The anatomy of a DQG certificate for BrF, (10e, 10o)

The bond length is set to 1.77 Å. H is the Coulomb Hamiltonian of 10 electrons in the 10 natural orbitals of a ¹A₁ CASSCF/cc-pVTZ solution, with 17 inner orbitals (10 a₁, 1 a₂, 3 b₁, 3 b₂) kept full. This finite model is defined by its integrals in double precision, and its lower bounds say nothing about the continuum.

Orbitals (C2v labels; main atomic weights; outer means beyond the valence shells):
1 (b₁), 2 (b₂): Br 4pπ
3 (b₁), 4 (b₂): F 2pπ
5 (a₁): σ; F 2p 69%, Br 4p 28%
6 (a₁): σ*; Br 4p 54%, F 2p 24%, non-valence 17%
7 (b₁), 8 (b₂): outer F pπ
9 (a₁), 10 (a₂): outer F dδ

The determinant Φ with occupations |2222200000⟩ lies at −2671.8628 hartree. E is H's lowest singlet eigenvalue, in millihartree (mEh) from there, and −E will be called the correlation energy. Which spin and symmetry blocks of the D, Q and G conditions carry the lower bound, and which squares hold its slack?

Energy bounds are rounded outwards (lower ones down, upper ones up). The gaps and percentages that follow come from the printed numbers, except the channels' shares in Φ and Ψ, which are rounded to add up to 100%.

⟨H⟩ is linear in the one- and two-electron density matrices (the moments), so its minimum under conditions that every state obeys is a lower bound, here certified in interval arithmetic. The minimizing moments are called the optimum. With annihilators a, occupations n = a†a and their total N, ⟨B†B⟩ ≥ 0 for any linear combination B of monomials aa (D), a†a† (Q) or a†a (G). The moments are spin-invariant, and obey the sum rules ⟨X(N − 10)⟩ = ⟨XS_z⟩ = 0 for X = 1 or a†a. So the 10 electrons form 15 singlet and 30 triplet pairs, as do the 10 holes. The singlet operators are P(p,q) = (a_p↑a_q↓ + a_q↑a_p↓)/√2, P(p,p) = a_p↑a_p↓ and C(p,q) = (a†_p↑a_q↑ + a†_p↓a_q↓)/√2, and the triplets are represented by R(p,q) = a_p↑a_q↑ and M(p,q) = a†_p↑a_q↓. Each condition thus splits into a singlet and a triplet channel, which are matrices with a row for each operator.

Full CI (4,956 ¹A₁ functions) gives a state Ψ with the leading weights |2222200000⟩ 0.961, |2222020000⟩ 0.014, |2212111000⟩ 0.0057, |2221110100⟩ 0.0057, |2211201100⟩ 0.0042, |2202202000⟩ 0.0023 and occupations 2.000, 2.000, 1.981, 1.981, 1.959, 0.042, 0.016, 0.016, 0.003, 0.003. Ψ proves E ≤ −129.11 and is numerically exact, so a lower bound's gap to that is its own slack. DQG gives E ≥ −136.37 in 1.2 s, a gap of 7.26 mEh, or 5.6% of the correlation energy.

The multipliers found write H − L = Σ w B†B, with L the bound and w ≥ 0 in mEh, up to the sum rules and the spin average. So in Φ the squares add up to −L = 136.37 mEh. These are the largest, with the leading terms of each normalized B (all such details are uncertified).
block | terms of B that annihilate Φ | its other terms | w | ⟨B†B⟩ in Φ | product
G singlet A₁ | 0.58 C(3,7) − 0.58 C(4,8) − 0.39 C(5,6) + … | −0.16 C(1,1) − 0.16 C(2,2) + 0.15 C(3,3) + 0.15 C(4,4) − 0.14 C(6,5) + … | 2354 | 0.037 | 87.1
G singlet B₁ | 0.70 C(3,9) + 0.70 C(4,10) + … | 0.04 C(9,3) + 0.04 C(10,4) − 0.01 C(6,3) + … | 2590 | 0.0033 | 8.55
G singlet B₂ | 0.70 C(3,10) − 0.70 C(4,9) + … | −0.04 C(9,4) + 0.04 C(10,3) − 0.01 C(6,4) + … | 2590 | 0.0033 | 8.55
G triplet A₁ | 0.66 M(3,7) − 0.66 M(4,8) − 0.28 M(5,6) + … | 0.05 M(6,5) − 0.05 M(7,3) + 0.05 M(8,4) + … | 1034 | 0.0069 | 7.13
That is 82% of the sum.

In Ψ they add up to the gap, and the bound would be exact if every B annihilated Ψ. These are the largest there.
block | terms of B that annihilate Φ | its other terms | w | ⟨B†B⟩ in Ψ | product
G singlet A₁ | 0.58 C(3,7) − 0.58 C(4,8) − 0.39 C(5,6) + … | −0.16 C(1,1) − 0.16 C(2,2) + 0.15 C(3,3) + 0.15 C(4,4) − 0.14 C(6,5) + … | 2354 | 0.00029 | 0.683
G singlet A₁ | 0.77 C(5,6) + 0.37 C(3,7) − 0.37 C(4,8) + … | −0.14 C(3,3) − 0.14 C(4,4) + 0.11 C(1,1) + 0.11 C(2,2) + 0.05 C(5,5) + … | 730 | 0.00084 | 0.613
G triplet A₁ | 0.47 M(6,6) − 0.47 M(9,9) − 0.47 M(10,10) + … | −0.02 M(6,5) | 529 | 0.00081 | 0.428
D triplet A₁ | 0.69 R(3,7) − 0.69 R(4,8) − 0.21 R(5,6) | none above 0.01 | 2500 | 0.00011 | 0.275
That is 28% of the sum.

Each channel's share of those two sums, over all its squares before rounding, and the bound without it:
channel | rows | in Φ | in Ψ | E ≥ without it | factor on the gap
D singlet | 55 | 7% | 9% | −142.61 | ×1.86
D triplet | 45 | 1% | 16% | −146.05 | ×2.33
Q singlet | 55 | 5% | 7% | −141.18 | ×1.66
Q triplet | 45 | < 1% | 2% | −137.77 | ×1.19
G singlet | 100 | 80% | 49% | −677 | ×75.5
G triplet | 100 | 7% | 17% | −142.43 | ×1.83

Without the G singlet, the optimum violates G, for example on orbitals 3 [F 2pπ], 5 [σ], 6 [σ*] and 7 [outer F pπ]. Take B₁ = a†₆↑a₅↑, B₂ = a†₅↓a₆↓ and B₃ = a†₃↑a₇↑.
rounded mean of | Ψ | optimum
B₁†B₁ = n₅↑(1−n₆↑) = n₅↑ − n₅↑n₆↑ | 0.979 | 0.928
B₂†B₂ = (1−n₅↓)n₆↓ = n₆↓ − n₅↓n₆↓ | 0.020 | 0.071
B₃†B₃ = (1−n₃↑)n₇↑ = n₇↑ − n₃↑n₇↑ | 0.008 | 0.070
B₁†B₂ = a†₅↑a₆↑a†₅↓a₆↓ = a†₅↑a†₅↓a₆↓a₆↑ | −0.118 | −0.256
B₁†B₃ = a†₅↑a₆↑a†₃↑a₇↑ = −a†₃↑a†₅↑a₇↑a₆↑ | 0.034 | 0.255
B₂†B₃ = a†₆↓a₅↓a†₃↑a₇↑ = −a†₃↑a†₆↓a₇↑a₅↓ | −0.008 | 0.000
For B = B₁ + 2B₂ − 2B₃, the last column gives ⟨B†B⟩ = 0.928 + 4×0.071 + 4×0.070 − 4×0.256 − 4×0.255 − 8×0.000 = −0.552, against 0.547 in Ψ.

Without the D triplet, the optimum violates D, for example on orbitals 3, 4 [F 2pπ] and 9, 10 [outer F dδ]. Take B₁ = a₄↑a₃↑ and B₂ = a₁₀↑a₉↑.
rounded mean of | Ψ | optimum
B₁†B₁ = n₃↑n₄↑ | 0.9824 | 0.9794
B₂†B₂ = n₉↑n₁₀↑ | 0.0005 | 0.0004
B₁†B₂ = a†₃↑a†₄↑a₁₀↑a₉↑ | −0.0214 | −0.0391
In the last column the cross term's size exceeds the Cauchy–Schwarz limit √(0.9794×0.0004) = 0.0198. For B = B₁ + 17B₂, ⟨B†B⟩ = 0.9794 + 289×0.0004 − 34×0.0391 = −0.2344, against 0.3993 in Ψ.

Without the D singlet, the optimum violates D, for example on orbitals 3 [F 2pπ] and 7 [outer F pπ]. Take B₁ = a₃↓a₃↑ and B₂ = a₇↓a₇↑.
rounded mean of | Ψ | optimum
B₁†B₁ = n₃↑n₃↓ | 0.9846 | 0.9858
B₂†B₂ = n₇↑n₇↓ | 0.0026 | 0.0009
B₁†B₂ = a†₃↑a†₃↓a₇↓a₇↑ | −0.0494 | −0.0579
In the last column the cross term's size exceeds the Cauchy–Schwarz limit √(0.9858×0.0009) = 0.0298. For B = B₁ + 12B₂, ⟨B†B⟩ = 0.9858 + 144×0.0009 − 24×0.0579 = −0.2742, against 0.1734 in Ψ.

Without the G triplet, the optimum violates G, for example on orbitals 5 [σ] and 6 [σ*]. Take B₁ = a†₆↑a₅↓ and B₂ = a†₅↑a₆↓.
rounded mean of | Ψ | optimum
B₁†B₁ = n₅↓(1−n₆↑) = n₅↓ − n₅↓n₆↑ | 0.9731 | 0.9701
B₂†B₂ = (1−n₅↑)n₆↓ = n₆↓ − n₅↑n₆↓ | 0.0145 | 0.0158
B₁†B₂ = a†₅↓a₆↑a†₅↑a₆↓ = −a†₅↑a†₅↓a₆↓a₆↑ | 0.1176 | 0.1327
In the last column the cross term's size exceeds the Cauchy–Schwarz limit √(0.9701×0.0158) = 0.1238. For B = B₁ − 6B₂, ⟨B†B⟩ = 0.9701 + 36×0.0158 − 12×0.1327 = −0.0535, against 0.0839 in Ψ.

Without the Q singlet, the optimum violates Q, for example on orbitals 5 [σ] and 6 [σ*]. Take B₁ = a†₆↑a†₆↓ and B₂ = a†₅↑a†₅↓.
rounded mean of | Ψ | optimum
B₁†B₁ = (1−n₆↑)(1−n₆↓) = 1 − n₆↑ − n₆↓ + n₆↑n₆↓ | 0.9729 | 0.9710
B₂†B₂ = (1−n₅↑)(1−n₅↓) = 1 − n₅↑ − n₅↓ + n₅↑n₅↓ | 0.0144 | 0.0141
B₁†B₂ = a₆↓a₆↑a†₅↑a†₅↓ = a†₅↑a†₅↓a₆↓a₆↑ | −0.1176 | −0.1274
In the last column the cross term's size exceeds the Cauchy–Schwarz limit √(0.9710×0.0141) = 0.1170. For B = B₁ + 7B₂, ⟨B†B⟩ = 0.9710 + 49×0.0141 − 14×0.1274 = −0.1217, against 0.0321 in Ψ.

Dropping a single symmetry block of G gives these lower bounds, and factors on the gap.
symmetry | rows | singlet | triplet
A₁ | 28 | −645 (×71.1) | −140.65 (×1.59)
A₂ | 24 | −139.19 (×1.39) | −136.44 (×1.01)
B₁ | 24 | −162.2 (×4.56) | −136.91 (×1.07)
B₂ | 24 | −162.2 (×4.56) | −136.91 (×1.07)